Lehmann's bounds on four ¹A₁′ levels of H₅³⁺ (trigonal bipyramid, R = 2 bohr)

Two electrons move in the continuum around fixed nuclei: H(1) and H(2) are the poles of a trigonal bipyramid with every edge R, and H(3), H(4) and H(5) go round its equator, where R = 2. In atomic units Ĥ = h₁ + h₂ + 1/r₁₂, with h = −∇²/2 − 1/r_H(1) − 1/r_H(2) − 1/r_H(3) − 1/r_H(4) − 1/r_H(5). Energies omit the nuclear repulsion, 9·1/2 + 1/3.266 ≈ 4.806. The point group is D3h, with H(1) at (0, 0, 1.63) and H(3) at (1.15, 0, 0) and the others placed by symmetry. In the sector ¹A₁′ (totally symmetric), the levels are E₀ ≤ E₁ ≤ …, with each multiplet counted once. Enclose the lowest few together.

Energy bounds are rounded outwards (lower ones and ρ down, upper ones up), and certified gaps are rounded up. Heights above E₀ and their percentages come from the printed bounds.

The states of h below −0.59 are counted by the eigenvalues above 1 of its Birman–Schwinger kernel. Expanding that in 1425 Sturmians, with a bound on the rest, shows that eigenvalue number 30 is at most 0.962, so there are only 29: 6×a₁′ + 4×a₂″ + 6×e′ + 3×e″ + a₂′. Gaussian orbitals |i⟩ approximate those, and a₂″ + a₁′ + e″ + e′ more allow for correlation. Bounds on their residuals prove h ≥ Σ eᵢ|i⟩⟨i| − 0.59(1 − P), where P projects on all 35. These are the main ones used below, with their radius about the centre of charge, their mean inverse distance from each kind of centre (which shows where they sit) and their e:

orbital | √⟨r²⟩ | ⟨1/r_H(1)⟩ | ⟨1/r_H(3)⟩ | e
1a₁′ | 1.36 | 0.62 | 0.78 | −2.8688
1a₂″ | 1.87 | 0.81 | 0.53 | −2.1615
1e′ | 1.75 | 0.48 | 0.75 | −2.0430
2a₁′ | 2.21 | 0.75 | 0.52 | −1.6351
3a₁′ | 2.8 | 0.39 | 0.44 | −1.3402
4a₁′ | 4.5 | 0.32 | 0.28 | −0.8347
5a₁′ | 4.6 | 0.27 | 0.30 | −0.7751

Without repulsion a configuration has its bare energy, the sum of its e. A state with an electron outside P is only known to lie above −2.8688 − 0.59 = −3.4588, a ceiling on every bound from these orbitals. Bazley's projection restores part of the repulsion: by Cauchy–Schwarz, 1/r₁₂ is at least the operator that is (Q r₁₂ Q)⁻¹ on a set Q of configurations and 0 elsewhere, so that replacement lowers every level.

Alone in Q, a configuration is lifted by 1/⟨r₁₂⟩, which is less than its true ⟨1/r₁₂⟩, while the others stay at their bare energies. The lowest few are:

sector | configuration | bare | ⟨r₁₂⟩ | bare + 1/⟨r₁₂⟩ | ⟨1/r₁₂⟩
¹A₁′ | (1a₁′)² | −2.8688 − 2.8688 = −5.7376 | 1.771 | −5.17 | 0.721
¹A₁′ | 1a₁′ 2a₁′ | −2.8688 − 1.6351 = −4.5039 | 2.358 | −4.08 | 0.577
¹A₁′ | (1a₂″)² | −2.1615 − 2.1615 = −4.3230 | 2.372 | −3.90 | 0.605
¹A₁′ | 1a₁′ 3a₁′ | −2.8688 − 1.3402 = −4.2090 | 2.865 | −3.86 | 0.478
¹A₁′ | (1e′)² | −2.0430 − 2.0430 = −4.0860 | 2.138 | −3.62 | 0.677
¹A₁′ | 1a₁′ 4a₁′ | −2.8688 − 0.8347 = −3.7035 | 4.438 | −3.48 | 0.296
¹A₁′ | 1a₁′ 5a₁′ | −2.8688 − 0.7751 = −3.6439 | 4.432 | −3.42 | 0.299

That projection supplies a ρ ≤ Eₙ. Take the lowest n Ritz functions ψ of K correlated Gaussians, with upper bounds λ and residuals r = (Ĥ − λ)ψ. If their matrix of (Ĥ − x)(Ĥ − ρ) has k negative eigenvalues, then at least k levels lie between x and ρ, so Eₙ₋ₖ > x. That is Lehmann's bound. Even with half its kinetic energy, h is certified to stay above −3.4. So with T the electrons' kinetic energy and any s > 0, Ĥ + c ≥ (T + s)/2 for c = 6.8 + s/2. Dividing the product by Ĥ + c gives a weighted bound, in which (ρ + c)μ takes the place of ‖r‖² when x is near λ, for a certified μ ≥ 2⟨r|(T + s)⁻¹|r⟩. For comparison, "one by one" estimates the gap from applying that to single functions from the top down, each taking as its ρ the better of the result for the level above and Bazley's bound on it.

¹A₁′ has 7·8/2 (a₁′⊗a₁′) + 5·6/2 (a₂″⊗a₂″) + 7·8/2 (e′⊗e′) + 4·5/2 (e″⊗e″) + 1·2/2 (a₂′⊗a₂′) = 82 configurations. With Q made from the lowest orbitals:

orbitals | size of Q | E₀ ≥ | E₁ ≥ | E₂ ≥ | E₃ ≥ | E₄ ≥
1 | 1 | −5.1728 | −4.5039 | −4.3230 | −4.2090 | −4.0860
2 | 2 | −5.1639 | −4.5039 | −4.2090 | −4.0860 | −3.8868
4 | 3 | −5.1464 | −4.5039 | −4.2090 | −3.8878 | −3.7035
5 | 5 | −5.1405 | −4.2090 | −4.0917 | −3.7922 | −3.7035
8 | 9 | −5.1289 | −4.0900 | −3.8491 | −3.7830 | −3.7035
13 | 16 | −5.1243 | −4.0872 | −3.8412 | −3.7755 | −3.7035
18 | 32 | −5.1208 | −4.0787 | −3.8334 | −3.7683 | −3.6083
29 | 59 | −5.1185 | −4.0778 | −3.8304 | −3.7646 | −3.5282
31 | 71 | −5.1105 | −4.0735 | −3.8201 | −3.7622 | −3.5237
35 | 82 | −5.1082 | −4.0731 | −3.8198 | −3.7588 | −3.5132

Take n = 4, ρ = −3.514, s = 1 and c = 7.3. In brackets is each Ritz value's gap to its weighted lower bound, with both rounded outwards:

K | λ₀ | λ₁ | λ₂ | λ₃ | seconds
4 | −4.967 (1.406) | −3.914 (1.565) | −3.696 (1.643) | −3.579 (1.631) | 0.3
8 | −5.054 (0.403) | −4.009 (1.186) | −3.758 (0.842) | −3.645 (0.840) | 0.6
16 | −5.076 (0.051) | −4.037 (0.460) | −3.789 (0.430) | −3.691 (0.432) | 1.5
32 | −5.083 (0.014) | −4.051 (0.062) | −3.800 (0.086) | −3.710 (0.151) | 4.8
64 | −5.0855 (0.0024) | −4.054 (0.012) | −3.802 (0.018) | −3.714 (0.034) | 18
128 | −5.08582 (0.00033) | −4.0551 (0.0018) | −3.8032 (0.0028) | −3.7149 (0.0058) | 75

At K = 128, the certified gaps compare with the estimates from the matrix's diagonal alone:

level | ‖r‖²/(ρ − λ) | unweighted gap | μ(ρ + c)/(ρ − λ) | weighted gap | one by one
E₀ | 0.0799/1.57182 ≈ 0.051 | 0.052 | 0.000132·3.786/1.57182 ≈ 0.00032 | 0.00033 | 0.00042
E₁ | 0.103/0.5411 ≈ 0.19 | 0.21 | 0.000239·3.786/0.5411 ≈ 0.0017 | 0.0018 | 0.0034
E₂ | 0.0550/0.2892 ≈ 0.19 | 0.36 | 0.000207·3.786/0.2892 ≈ 0.0027 | 0.0028 | 0.0090
E₃ | 0.0919/0.2009 ≈ 0.46 | 0.28 | 0.000303·3.786/0.2009 ≈ 0.0057 | 0.0058 | 0.0057

level | leading configurations (uncertified) | best enclosure | height above E₀
E₀ | (1a₁′)² 96% | [−5.08615, −5.08582] | —
E₁ | 1a₁′ 2a₁′ 73%, (1a₂″)² 20% | [−4.0569, −4.0551] | [1.02892, 1.03105] (±0.10%)
E₂ | 1a₁′ 3a₁′ 78%, (1a₂″)² 6% | [−3.8060, −3.8032] | [1.27982, 1.28295] (±0.12%)
E₃ | (1a₂″)² 64%, 1a₁′ 2a₁′ 13% | [−3.7207, −3.7149] | [1.36512, 1.37125] (±0.22%)